A bound from hypervirial identities for a quadratic-plus-quartic potential in four dimensions

(a) A particle in four dimensions has H = −∇² + V with V = r⁴/2 + r² (ħ²/2m = 1). E₀ is its lowest energy with angular momentum ℓ = 2. Bound E₀ from below using only the relations between the moments of an eigenstate.
(b) As in (a), with ℓ = 3.

Bounds are rounded outwards (lower ones down, upper ones up). Gaps and percentages come from the rounded numbers as printed.

(a) Writing ψ = r²Yf(r), with Y a spherical harmonic, makes f a radial function in 8 dimensions, with ∇²f = f″ + 7f′/r and weight r⁷.

In an eigenstate the commutator of H with rⁿ⁺¹ d/dr averages to zero. Eliminating f′² by the equation of motion leaves E⟨rⁿ⟩ = ⟨rⁿV + rⁿ⁺¹V′/(2n + 2)⟩ − (n(n − 6)(n + 6)/(4(n + 1)))⟨rⁿ⁻²⟩. A combination of these reads E⟨w⟩ = ⟨wU⟩, and if its weight w(r) is positive then E ≥ inf U.

Here
  n = 2: E⟨r²⟩ = ⟨5r⁶/6 + 4r⁴/3 + 16/3⟩
The weight w = r² gives wU = 5r⁶/6 + 4r⁴/3 + 16/3, and
  r²(U − 43/6) = 5r⁶/6 + 4r⁴/3 − 43r²/6 + 16/3 = (5/6)r²(r² − 1)² + 3(r² − 4/3)² ≥ 0
so E₀ ≥ 43/6 > 7.1.

Upper bound. The mean energy of any trial state is at least E₀. The state f = e^(−ar²/2) has ⟨rⁿ⁺²⟩/⟨rⁿ⟩ = (n + 8)/(2a), and kinetic energy 4a. So ⟨H⟩ = 4a + 10/a² + 4/a, which has a minimum near a = 1.90, and a = 2 gives E₀ ≤ 8 + 5/2 + 2 = 25/2 = 12.5.

So 7.1 ≤ E₀ ≤ 12.5, a gap of 43% of the height above the bottom of the well. Numerically (uncertified) E₀ ≈ 12.43. On the same scale the lower bound misses it by 43%, and the upper by 0.56%.

(b) Writing ψ = r³Yf(r), with Y a spherical harmonic, makes f a radial function in 10 dimensions, with ∇²f = f″ + 9f′/r and weight r⁹.

Eliminating f′² by the equation of motion leaves E⟨rⁿ⟩ = ⟨rⁿV + rⁿ⁺¹V′/(2n + 2)⟩ − (n(n − 8)(n + 8)/(4(n + 1)))⟨rⁿ⁻²⟩.

Here
  n = 2: E⟨r²⟩ = ⟨5r⁶/6 + 4r⁴/3 + 10⟩
The weight w = r² gives wU = 5r⁶/6 + 4r⁴/3 + 10, and
  r²(U − 21/2) = 5r⁶/6 + 4r⁴/3 − 21r²/2 + 10 = (r² − 5/3)²(5r²/6 + 1/9) + 4(r² − 14/9)² + 1/81 ≥ 0
so E₀ ≥ 21/2 = 10.5.

Upper bound. Take f = φ = e^(−r²), so that f′/φ = −2r. Averaging over the normalized φ², ⟨rⁿ⁺²⟩/⟨rⁿ⟩ = (n + 10)/4, so ⟨r²⟩ = 5/2 and ⟨r⁴⟩ = 15/2. Then
  kinetic = ⟨4r²⟩ = 10
  potential = ⟨r⁴/2 + r²⟩ = 15/4 + 5/2 = 25/4
and E₀ ≤ 10 + 25/4 = 65/4 = 16.25.

So 10.50 ≤ E₀ ≤ 16.25, a gap of 35% of the height above the bottom of the well. Numerically (uncertified) E₀ ≈ 16.202. On the same scale the lower bound misses it by 35%, and the upper by 0.30%.